Partition function of an Ising ferromagnet on the icosahedron

Spins σ = ±1 on sites a to l have H = −ΣJσσ′ over 30 bonds.
J = 1: ab, af, ah, ai, al, bc, bf, bg, bi, cd, cg, ci, cj, de, dg, dj, dk, ef, eg, ek, el, fg, fl, hi, hj, hk, hl, ij, jk, kl
Bound ln Z at kT = 4.

Bounds are rounded outwards (lower ones down, upper ones up), and the gaps between them come from the printed numbers.

As a trial state, keep only the tree ai, bi, ci, dk, ef, eg, ek, el, hj, ij, jk. Correlations multiply along it, with t = tanh(1/4) = 0.2449, so the other bonds' J⟨σσ⟩ are: ab via i, t²; af via ijke, t⁵; ah via ij, t³; al via ijke, t⁵; bc via i, t²; bf via ijke, t⁵; bg via ijke, t⁵; cd via ijk, t⁴; cg via ijke, t⁵; cj via i, t²; de via k, t²; dg via ke, t³; dj via k, t²; fg via e, t²; fl via e, t²; hi via j, t²; hk via j, t²; hl via jke, t⁴; kl via e, t². Gibbs–Bogoliubov adds (10t² + 2t³ + 2t⁴ + 5t⁵)/T to 12 ln 2 + 11 ln cosh(1/4), so ln Z ≥ 8.818. Retuning the tree's correlations gives 9.064, with ij moving most, to 0.77.

If a random tree contains each bond with probability ρ, then H is the mean of tree models with couplings J/ρ, and convexity bounds ln Z from above. With the three trees
ai, bc, ci, de, dg, dj, fl, hj, hl, ij, jk
ab, af, ah, bg, bi, cg, dk, ef, hk, jk, kl
al, bf, cd, ci, cj, dg, eg, ek, el, fg, hi
equally likely, ln Z ≤ 12 ln 2 + 9 ln cosh(3/4) + 2 ln cosh(3/8) ≤ 10.780. Over all 5,184,000 spanning trees, ρ is the effective resistance: 11/30 on every bond. That gives 10.699.

Any n sites can hold Σρ ≤ n − 1, and within that limit the best ρ evens out |J|/ρ. The densest part is the whole graph, with Σ|J| = 30 for eleven tree bonds. So ln Z ≤ 12 ln 2 + 11 ln cosh(15/22) ≤ 10.699, whatever the signs.

Splitting Z by the relative signs of some spins merges them into one, which feels the sum of their fields. Each line bounds one branch's ln Z with its own best ρ, after any constant ΣJσσ′/T among the merged spins.
a = b: field c + 2f + g + h + 2i + l; 1/4 + 11 ln 2 + 10 ln cosh(29/40) ≤ 10.3004
a = −b: field −c − g + h + l; −1/4 + 11 ln 2 + 10 ln cosh(5/8) ≤ 9.2125
a = b = e: field c + d + 3f + 2g + h + 2i + k + 2l; 1/4 + 10 ln 2 + 9 ln cosh(29/36) ≤ 9.832
a = b = −e: field c − d + f + h + 2i − k; 1/4 + 10 ln 2 + 6 ln cosh(2/3) + 3 ln cosh(7/12) ≤ 8.911
a = −b = e: field −c + d + f + h + k + 2l; −1/4 + 10 ln 2 + 7 ln cosh(9/14) + 2 ln cosh(5/8) ≤ 8.406
a = −b = −e: field −c − d − f − 2g + h − k; −1/4 + 10 ln 2 + 7 ln cosh(9/14) + 2 ln cosh(5/8) ≤ 8.406
a = b = e = j: field 2c + 2d + 3f + 2g + 2h + 3i + 2k + 2l; 1/4 + 9 ln 2 + 8 ln cosh(29/32) ≤ 9.4029
a = b = e = −j: field 3f + 2g + i + 2l; 1/4 + 9 ln 2 + 3 ln cosh(3/4) + 5 ln cosh(1/2) ≤ 7.8637
a = b = −e = j: field 2c + f + 2h + 3i; 1/4 + 9 ln 2 + 3 ln cosh(3/4) + 5 ln cosh(1/2) ≤ 7.8637
a = b = −e = −j: field −2d + f + i − 2k; 1/4 + 9 ln 2 + 2 ln cosh(5/8) + 6 ln cosh(1/2) ≤ 7.5766
a = −b = e = j: field 2d + f + 2h + i + 2k + 2l; −1/4 + 9 ln 2 + 4 ln cosh(3/4) + 4 ln cosh(9/16) ≤ 7.6235
a = −b = e = −j: field −2c + f − i + 2l; −1/4 + 9 ln 2 + 8 ln cosh(17/32) ≤ 7.0679
a = −b = −e = j: field −f − 2g + 2h + i; −1/4 + 9 ln 2 + 8 ln cosh(17/32) ≤ 7.0679
a = −b = −e = −j: field −2c − 2d − f − 2g − i − 2k; −1/4 + 9 ln 2 + 4 ln cosh(3/4) + 4 ln cosh(9/16) ≤ 7.6235
The table sums Z over these branches and those of further splits, giving each its own retuned tree for the lower bound. The spins are picked greedily for the upper bound, in an untimed search. Gaps are relative to ln Z − 12 ln 2, which by enumeration is 1.450.
spins merged | ln Z ≥ | ln Z ≤ | gap | time
ab | 9.424 | 10.591 | 80% | 0.2 s
abe | 9.537 | 10.463 | 64% | 0.2 s
abej | 9.654 | 10.155 | 35% | 0.4 s
abejc | 9.688 | 10.055 | 25% | 0.6 s
abejcg | 9.718 | 9.953 | 16% | 0.9 s
abejcgh | 9.741 | 9.878 | 9.4% | 1 s
abejcghk | 9.762 | 9.799 | 2.6% | 1 s

Of 20 rings of 3 bonds, none is frustrated; of 30 rings of 4 bonds, none is frustrated. Enumeration gives the levels −30 (×2), −20 (×24), −14 (×60), −12 (×40), … and ln Z = 9.768. Bethe's choice ρ = 1 gives 9.246, which the bounds already show to be too low. At other temperatures, without branching, ln Z is bounded as follows.
T | tree ≥ | exact | reweighted ≤
16 | 8.34 | 8.38 | 8.48
8 | 8.42 | 8.60 | 8.95
2 | 15.74 | 15.79 | 16.39
1 | 30.69 | 30.69 | 30.75